Weighted clusters for the spin-1/2 ring-exchange model on a bond-depleted square lattice, J = (1, 0.5), K = 1

Spins 1/2 sit on an infinite square lattice with 1/5 of its bonds removed. Its 2D cell has five sites (A, B1 to B4), and B1(0,1) is B1 shifted by (0,1) cells. Each cell's eight bonds form two symmetry classes:
class 1, J₁ = 1: A–B1(0,1), A–B2, A–B3(1,0), A–B4(1,1) (making four-arm stars)
class 2, J₂ = 0.5: B1–B2, B1–B4, B2–B3, B3–B4 (making squares)
H = Σ J Sᵢ·Sⱼ + K Σ R counts each bond once, with K = 1 and ħ = 1. Each cell has a term R on the ring B1–B2–B3–B4. It is the cyclic permutation of the four spins plus its inverse. Bound the ground-state energy per site, e.

Bounds are rounded outwards (lower ones down, upper ones up). Unless stated otherwise, gaps and percentages come from the printed numbers.

Let c₁, c₂ be the means of ⟨S·S⟩ over each class and r that of ⟨R⟩ over the rings. Then e = 0.8 c₁ + 0.4 c₂ + 0.2 r. One bond has S·S = −3/4, 1/4 at total spin 0, 1, with levels −0.75, 0.25 in class 1; −0.375, 0.125 in class 2. R lies between −2 and 2. Term by term, e ≥ −(4/5) × 0.75 − (4/5) × 0.375 − (1/5) × 2 = −1.3000.

Any state bounds e from above. These repeat a unit along the given cell vectors, perhaps with commuting or disjoint gates on top, so that interval arithmetic can evaluate them on the infinite lattice.
optimized unit | repeated by | e ≤
ten unentangled spins | (1,1) (1,−1) | −0.3 + 10⁻⁶
one 10-site cluster | (1,1) (1,−1) | −0.6295
one 10-site cluster joined by two 4-site gates | (1,1) (1,−1) | −0.6465

For Anderson's cluster bound, spread one cell's total couplings, 4 for c₁, 2 for c₂ and 1 for r, over the matching terms in a cluster, to make an operator W. Averaged over its symmetry copies, ⟨W⟩ = 5e in the ground state, so e ≥ λ/5 for its lowest eigenvalue λ. The weights can be tuned, and other terms added with weights that cancel over equivalent places, since neither changes that average. These are six of 49 clusters tried with tuned weights, each the best trade-off of bound and simplicity in its size range, except II, picked as a weaker contrast:
I, B1 with its three neighbours and three further sites: B1, A(0,−1), B2, B4, B3, B2(0,−1), B4(1,0)
II, a class-2 square with its four neighbours: B1, B2, B3, B4, A, A(−1,0), A(0,−1), A(−1,−1)
III, B1 with its three neighbours and five further sites: B1, A(0,−1), B2, B4, B3, A, B2(0,−1), B4(1,0), A(−1,−1)
IV, B1 with its three neighbours and seven further sites: B1, A(0,−1), B2, B4, B3, A, B2(0,−1), B4(1,0), A(−1,−1), B3(1,−1), A(−1,0)
V, a hexagon with six of its eight neighbours: A, B2, B1, A(0,−1), B4(1,0), B3(1,0), B4, B2(1,0), B3, B1(1,0), B2(0,−1), B4(1,1)
VI, a hexagon with its eight neighbours: A, B2, B1, A(0,−1), B4(1,0), B3(1,0), B4, B2(1,0), B3, B1(1,0), B2(0,−1), B4(1,1), B1(0,1), B3(1,−1)

The table has certified lower bounds on e, with the number of free weights in brackets. The gap is from a row's best bound to the best trial state's energy, relative to 0.6965, that state's depth below the infinite-temperature energy 0.05.
cluster | sites | bonds by class | equal weights | tuned weights | added pair terms | added four-site terms | gap | seconds
I | 7 | 3+4 | −0.7985 | −0.7562 (5) | −0.7496 (7) | −0.7496 (8) | 15% | <0.1
II | 8 | 4+4 | −0.7672 | none free | none free | none free | 17% | <0.1
III | 9 | 5+4 | −0.7539 | −0.7257 (7) | −0.7242 (18) | −0.7206 (70) | 11% | 0.9
IV | 11 | 7+4 | −0.7376 | −0.7117 (9) | −0.6998 (31) | not run | 7.7% | 0.9
V | 12 | 6+8 | −0.7582 | −0.7104 (5) | −0.7053 (13) | not run | 8.4% | 0.5
VI | 14 | 8+8 | −0.7465 | −0.7027 (6) | −0.6914 (23) | not run | 6.4% | 4
On VI, tuned weights close 44% of the gap from −0.7465 and added pair terms 11%. The 7 sites of I beat the 8 of II by 0.0176.

Number the sites of VI from 1 to 14. Each row's terms share its weight evenly.
for | terms | equal weight | mean in a ground state of that W | tuned weight
c₁ | 1–2, 4–5 | 1 | −0.194 | 1.6
c₁ | 1–6, 3–4 | 1 | −0.194 | 1.6
c₁ | 1–12, 4–11 | 1 | −0.454 | 0.4
c₁ | 1–13, 4–14 | 1 | −0.454 | 0.4
c₂ | 2–3, 5–6 | 0.5 | −0.174 | 0.9
c₂ | 2–9, 5–10 | 0.5 | −0.245 | 0.6
c₂ | 3–7, 6–8 | 0.5 | −0.245 | 0.6
c₂ | 7–9, 8–10 | 0.5 | −0.326 | −0.1
r | 3–2–9–7, 10–8–6–5 | 1 | −1.942 | 1
Equal weights let c₁ be −0.454 on 1–12 but −0.194 on the equivalent 1–2. Tuning gives these two terms the weights 0.20 and 0.80, and both means become −0.300 in a mixture of the tuned W's lowest states. For total Sᶻ = 1, 2, 3, 4, 5, W's lowest levels are −3.5144, −3.5144, −3.5144, −3.1370, −2.3017, and no other sector goes below the least of them. With these rounded weights, interval Cholesky factorization proves W ≥ −3.5145, so e ≥ −0.7029. The table's −0.7027 comes from a separate certificate, with the weights tuned to seven decimals.

That optimum still tells apart operators that the lattice makes equivalent. Added terms equalize the sets (a), (b) and (c) in turn, each the best of up to four tried, using five of the 17 further free weights.
set | added terms | mean just before its turn | weight
(a) | S·S on 2–6, 3–5 | 0.090 | −0.64
(a) | S·S on 2–13, 5–14 | 0.131 | 0.26
(a) | S·S on 3–11, 6–12 | 0.131 | 0.26
(a) | S·S on 11–14, 12–13 | 0.250 | 0.12
(b) | S·S on 3–6 | 0.0003 | −0.15
(b) | S·S on 7–11, 8–12 | 0.084 | 0.15
(c) | S·S on 2–5 | −0.006 | −0.15
(c) | S·S on 9–13, 10–14 | 0.100 | 0.15
The nine earlier weights are now 1.48, 1.48, 0.52, 0.52, 0.91, 0.58, 0.58, −0.07, 1. With this rounding, W ≥ −3.4644, so e ≥ −0.6929, a gain of 0.01. With unrounded weights, the three steps bring 68%, 11% and 21% of the gain. The table's −0.6914 comes from a separate certificate, with all 23 free weights tuned to seven decimals.

The best lower bound is the table's entry for VI with added pair terms, whose certificate isn't printed. So −0.6914 ≤ e ≤ −0.6465, which is 0.3465 to 0.3914 below the unentangled state's −0.3. Diagonalizing 20 sites with periods (2,0) (0,2) gives an uncertified −0.6611.
uncertified mean | optimum of cluster VI | best trial state | difference × coefficient in e
c₁ | −0.2854 | −0.2157 | 0.0558
c₂ | −0.2455 | −0.2492 | −0.0015
r | −1.8242 | −1.8717 | −0.0095
The last column adds up to 0.0448, which differs from cluster VI's gap of 0.0449 owing to rounding.

Retuning cluster V, without added terms, at other values of K gives these bounds, beside its uncertified means:
K | e ≥ | c₁ | c₂ | r
0.25 | −0.4735 | −0.39 | −0.24 | −1.32
0.5 | −0.5449 | −0.37 | −0.24 | −1.52
0.75 | −0.6246 | −0.35 | −0.24 | −1.66
1.25 | −0.8005 | −0.30 | −0.25 | −1.83
1.5 | −0.8934 | −0.29 | −0.25 | −1.88
2 | −1.0839 | −0.27 | −0.25 | −1.93
Used as a trial state at another K, the original ground state has energy e + (0.2 r)(K − 1), which can't be below that row's bound. Since e ≤ −0.6465, K = 0.25 gives r ≤ (−0.4735 + 0.6465)/(−0.15) ≤ −1.153.